Cutting planes from counting electrons and coupling spins: 6 electrons in 7 orbitals of SiC²⁺ at 3.10 Å

SiC²⁺, with its nuclei 3.10 Å apart along z. We keep 6 electrons in 7 localized ROHF/cc-pVDZ orbitals of the triplet, and freeze the other 12. Filled in the mean field: 1 = s(C), 2 = s(Si). Half filled: 3 = p(C), 4 = σ(Si–C). Empty: 5 = p′(C), 6 = p(Si), 7 = σ*(Si–C).

H = Σ h_pq E_pq + ½ Σ (pq|rs)(E_pq E_rs − δ_qr E_ps), where E_pq = a_p†a_q + b_p†b_q, and a and b annihilate up and down electrons. Our bounds are for this finite model, defined by these rounded integrals, with h_pq = h_qp, (pq|rs) = (qp|rs) = (rs|pq) and all others zero. Repulsion integrals under 3 were replaced by their mean field. All energies are in millihartree.
h11 = −2990, h22 = −2316, h33 = −2648, h44 = −2329, h55 = −2623, h66 = −1918, h77 = −2324, h12 = −26, h14 = 11, h17 = 115, h24 = −121, h27 = −74, h36 = 27, h47 = 298
(11|11) = 589, (11|22) = 177, (11|33) = 586, (11|44) = 363, (11|55) = 576, (11|66) = 168, (11|77) = 406, (22|22) = 442, (22|33) = 169, (22|44) = 290, (22|55) = 168, (22|66) = 385, (22|77) = 278, (33|33) = 632, (33|44) = 351, (33|55) = 557, (33|66) = 162, (33|77) = 392, (44|44) = 334, (44|55) = 346, (44|66) = 256, (44|77) = 340, (55|55) = 611, (55|66) = 161, (55|77) = 386, (66|66) = 374, (66|77) = 247, (77|77) = 365
(13|13) = 121, (14|14) = 60, (15|15) = 118, (17|17) = 67, (24|24) = 48, (26|26) = 81, (27|27) = 40, (34|34) = 16, (35|35) = 32, (37|37) = 18, (45|45) = 16, (46|46) = 12, (47|47) = 142, (57|57) = 18, (67|67) = 11
(11|12) = 4, (11|14) = −29, (11|17) = −42, (11|24) = 40, (11|27) = 11, (11|36) = −20, (11|47) = −181, (22|14) = 33, (22|17) = −5, (22|24) = −15, (22|27) = 12, (22|36) = 8, (22|47) = 107, (33|14) = −40, (33|17) = −33, (33|24) = 37, (33|27) = 10, (33|36) = −23, (33|47) = −177, (44|12) = 3, (44|17) = −9, (44|24) = 22, (44|27) = 14, (44|36) = −5, (44|47) = −39, (55|14) = −40, (55|17) = −31, (55|24) = 37, (55|27) = 10, (55|36) = −19, (55|47) = −173, (66|14) = 27, (66|17) = −5, (66|24) = −13, (66|27) = 11, (66|36) = 8, (66|47) = 84, (77|14) = −3, (77|17) = −23, (77|24) = 19, (77|27) = 10, (77|36) = −8, (77|47) = −66
(12|14) = 5, (12|17) = −5, (12|24) = 6, (12|27) = 5, (13|16) = −6, (13|26) = 6, (13|34) = −16, (13|37) = −7, (13|46) = 4, (14|17) = −53, (14|24) = 4, (14|27) = 6, (14|36) = 4, (14|47) = 39, (15|45) = −16, (15|57) = −6, (17|24) = −7, (17|27) = −4, (17|47) = 4, (23|26) = 3, (24|27) = 41, (24|47) = −21, (26|46) = −6, (26|67) = 4, (34|37) = −14, (36|47) = 12, (45|57) = −14, (46|67) = 10

How far can a lower bound on the energy E of the lowest triplet be raised by linear inequalities that can be derived by hand, with no new matrix conditions? The variational 2-RDM (two-electron reduced density matrix) lower bound, or bootstrap, is a semidefinite program. Its unknowns are the one- and two-body moments (expectation values), and it minimizes ⟨H⟩ under conditions that the true state meets. The moments that it finds, the minimizer, need not be those of any state. They can be taken real, and averaged over spin rotations and the changes of orbitals' signs that leave H unchanged. For an open shell, averaging over rotations makes the program smaller but the bound weaker. We start with the sum rules ⟨N⟩ = 6, ⟨E_pq N⟩ = 6⟨E_pq⟩ and ⟨S²⟩ = 2, and with ⟨O†O⟩ ≥ 0 for every O that removes two electrons (the P condition), adds two (Q) or moves one (G). At each step we try several further conditions, and keep the cheapest that gains at least half as much as the best.

For orbital 1, say, α1 = a1†a1, β1 = b1†b1, α1′ = 1 − α1, n1 = E11, m1 = 2 − n1, q1 = n1 − 1, S1 is its spin, and z1, s1 and d1 project on zero, single and double occupation. A configuration lists the number of electrons in each orbital. The upper bound comes from a trial state, here the lowest triplet eigenvector, at −10975.863. Its main configurations, with their weights rounded down, are 2211000 92.0%, 0211200 1.9%, 2011020 1.3%, 2200011 0.83%, 1211001 0.83%, 2201010 0.59%. Numbers are computed in floating point unless they are called proved. Proved bounds are rounded outwards. Unproved energies and gains can be off by 1 in their last digit, as we round them so that they add up. Working uses the printed numbers, an expectation value given without working uses the unrounded moments, and a 0 may be a small number rounded.

Step 1. P, Q and G give −11020.119, which leaves a gap of 44.256. We show a few of the moments, rounded, in units of 10⁻³. We mostly pick ones that differ a lot from the trial state's, or that a test below depends on.
moment | meaning | trial state | minimizer
q3 | excess electrons in p(C) | −15 | −447
s3 | p(C) singly occupied | 984 | 519
z1 | s(C) empty | 31 | 81
S1·S3 | spin correlation of s(C) and p(C) | 3 | 28
S1·S5 | spin correlation of s(C) and p′(C) | 0 | 25
E74 | an electron from σ(Si–C) to σ*(Si–C) | 25 | −181
E31² | a pair from s(C) to p(C) | −5 | −240
Against the trial state, the minimizer changes the terms of H that move no electrons by +77.22. Among the others, it saves most on moving an electron from σ(Si–C) to σ*(Si–C) (−49.63), then a pair from s(C) to p(C) (−28.41), then a pair from σ(Si–C) to σ*(Si–C) (−20.20).

To find the numbered tests, we scan thousands of simple inequalities at the minimizer, and pick a few that it breaks, favouring short ones with a large estimated gain. For contrast, we sometimes add one that it meets.

(1) The spin of p′(C) can couple to s(C) only while that holds one electron, and S1·S5 is −¾ in a singlet and ¼ in a triplet. So S1·S5 ≤ ¼ s1.
⟨¼ s1 − S1·S5⟩ = ¼(11) − 25 = −22.25, which is impossible. The trial state gives 2.8.

(2) X = β1′ + β3 − α1′ takes integer values, so X(X − 1) ≥ 0.
⟨½X(X − 1)⟩ = ⟨α1′ − α1′β1′ − α1′β3 + β1′β3⟩ = 87 − 81 − 63 + 44 = −13, which is impossible. The trial state gives 3.9. Mixing in 13/16.9 ≈ 77% of the trial state would repair it, so alone it can close at most that much of the gap.

(3) While s(C) holds one electron, the other orbitals have spin ½ or 3/2, to make 1 in all. Then S1·S = ½(S² + S1² − (S − S1)²) is 1 or −½. So S1·S ≤ s1.
⟨S1·S⟩ = ⟨¾ s1 + S1·S2 + S1·S3 + S1·S4 + S1·S5 + S1·S6 + S1·S7⟩ = ¾(11) + 0 + 28 + 15 + 25 + 1 + 5 ≈ 82
⟨s1 − S1·S⟩ = 11 − 82 = −71, which is impossible. The trial state gives 3.1.

A triangle inequality says that the probabilities of an occupation pattern on three spin orbitals and of its opposite have a nonnegative sum.
A condition's cost is its number of Lagrange multipliers: one for an equation or inequality, and r(r + 1)/2 for each spin block with r rows, which makes 3724 for P, Q and G. Its gain is the rise in the bound when we add it and solve again.
condition | cost | gain
(1) alone | 1 | 1.264
(2) alone | 1 | 0.887
(3) alone | 1 | 3.332
(3) for every choice of orbitals | 7 | 4.668
(1) for every choice of orbitals | 42 | 6.174
(2) for every choice of orbitals | 42 | 2.478
all triangle inequalities | 728 | 2.670
We keep (3) alone, and the gap falls to 40.924.

Step 2.
moment | meaning | trial state | minimizer
s3 | p(C) singly occupied | 984 | 531
z1 | s(C) empty | 31 | 65
z2 | s(Si) empty | 19 | 43
q3n5 | excess electrons in p(C) times electrons in p′(C) | −1 | −264
E74 | an electron from σ(Si–C) to σ*(Si–C) | 25 | −190

(4) X = m1 − q3 − n5, or 3 less the electrons in s(C), p(C) and p′(C), takes integer values, so X² ≥ X.
⟨X⟩ = ⟨m1 − q3 − n5⟩ = 149 − (−441) − 325 = 265
⟨X²⟩ = ⟨1 + m1 + n5 + 2 z1 − s3 + 2 d5 − 2 m1q3 − 2 m1n5 + 2 q3n5⟩ = 1000 + 149 + 325 + 2(65) − 531 + 2(25) − 2(15) − 2(188) + 2(−264) = 189
⟨½X(X − 1)⟩ = ½(189) − ½(265) = −38, which is impossible. The trial state gives 11.1. So alone it can close at most 38/49.1 ≈ 77% of the gap.

(5) W = S1·S2 − 3 S2·S6 vanishes unless s(Si) has an unpaired electron. If only orbital 1 has one too, W ≥ −¾, and if only 6 has, W ≥ −¾. If both have, W is −½ in the quartet and ½ ± ½√13 in the doublets. So, rounding down, W ≥ −(11/8) s2.
⟨(11/8) s2 + S1·S2 − 3 S2·S6⟩ = (11/8)(4) + (−3) − 3(10) = −27.5, which is impossible. The trial state gives 7. So alone it can close at most 27.5/34.5 ≈ 80% of the gap.

(6) The spin of s(C) can't pair fully with σ(Si–C) and p(Si) at once. They have spin j ≤ 1, and its product with a spin ½ is at least −(j + 1)/2. So S1·(S4 + S6) ≥ −s1.
⟨s1 + S1·S4 + S1·S6⟩ = 19 + (−14) + (−18) = −13, which is impossible. The trial state gives 6.7. So alone it can close at most 13/19.7 ≈ 66% of the gap.

condition | cost | gain
(4) alone | 1 | 0.136
(5) alone | 1 | 0.615
(6) alone | 1 | 0.445
(4) for every choice of orbitals | 35 | 0.143
(1) for every choice of orbitals | 42 | 2.963
(6) for every choice of orbitals | 105 | 0.460
(5) for every choice of orbitals | 210 | 2.507
all triangle inequalities | 728 | 0.598
We keep (1) for every choice of orbitals, and the gap falls to 37.961.

Step 3.
moment | meaning | trial state | minimizer
q3 | excess electrons in p(C) | −15 | −420
s3 | p(C) singly occupied | 984 | 554
S4·S5 | spin correlation of σ(Si–C) and p′(C) | 0 | 69
S5·S6 | spin correlation of p′(C) and p(Si) | 0 | 30
E74 | an electron from σ(Si–C) to σ*(Si–C) | 25 | −149

(7) While p′(C) holds one electron, the other orbitals have spin ½ or 3/2, to make 1 in all. Then S5·S = ½(S² + S5² − (S − S5)²) is 1 or −½. So S5·S ≤ s5.
⟨S5·S⟩ = ⟨¾ s5 + S1·S5 + S2·S5 + S3·S5 + S4·S5 + S5·S6 + S5·S7⟩ = ¾(318) + 3 + 1 + 15 + 69 + 30 + 16 = 372.5
⟨s5 − S5·S⟩ = 318 − 372.5 = −54.5, which is impossible. The trial state gives 0.

(8) Let T = S1 + S2 + S6, the spin of s(C), s(Si) and p(Si), and X = s6 − s1 − s2. If just 6 is singly occupied, X = 1 and a spin is left over, so T² ≥ ¾. Otherwise X ≤ 0. So T² ≥ ¾X.
⟨T² − ¾X⟩ = ⟨(3/2) s1 + (3/2) s2 + 2 S1·S2 + 2 S1·S6 + 2 S2·S6⟩ = (3/2)(10) + (3/2)(3) + 2(−2) + 2(−3) + 2(1) = 11.5, so it holds. The trial state gives 24.4.

condition | cost | gain
(7) alone | 1 | 0.532
(5) alone | 1 | 0.000
(7) for every choice of orbitals | 7 | 0.962
(8) for every choice of orbitals | 105 | 0.000
(5) for every choice of orbitals | 210 | 0.000
all triangle inequalities | 728 | 0.026
The last addition has cut the gain of (5) for every choice of orbitals from 2.507 to 0.000. We keep (7) alone, and the gap falls to 37.429.

In one more step we solve with 6 conditions, but the one that we would keep narrows the gap by under 1%. We stop without it.

Erdahl's T1 condition is ⟨O†O + OO†⟩ ≥ 0 for any sum O of products of three annihilators. The three-body terms cancel. T2 is like T1, but for products of a creator followed by two annihilators. T2′ extends T2 by letting each of its two squares add its own single annihilators, on any of the same orbitals, to O.
These three additions cost 44, and close 15% of the gap. Leaving out each addition in turn would lose 0.118, 2.873 and 0.532. For comparison, P, Q and G would leave 22.726 with all of T1 at a cost of 6958, or 15.357 with all of T2′ at a cost of 74781. On top of all of T2′, our inequalities would still gain 0.740, so it doesn't imply them all.

For the member of the multiplet with Sz = S, which S₊ annihilates, instead of the average over rotations, P, Q and G alone would cost 10675 and leave an energy gap of 19.895.

For the conditions that we kept, the Lagrange multipliers write H as a constant plus terms with nonnegative expectation values (a sum-of-squares certificate, too long to print). Rounding them and the trial state, checking in exact arithmetic and rounding the result outwards proves −11013.293 ≤ E ≤ −10975.863.
Evaluating the certificate in the trial state shows where the remaining gap is, rounded so as to add up: 5.936 in P, 6.493 in Q, 24.172 in G, 0.071 in (3) and 0.757 in (1) for every choice of orbitals. The other condition has under 0.001.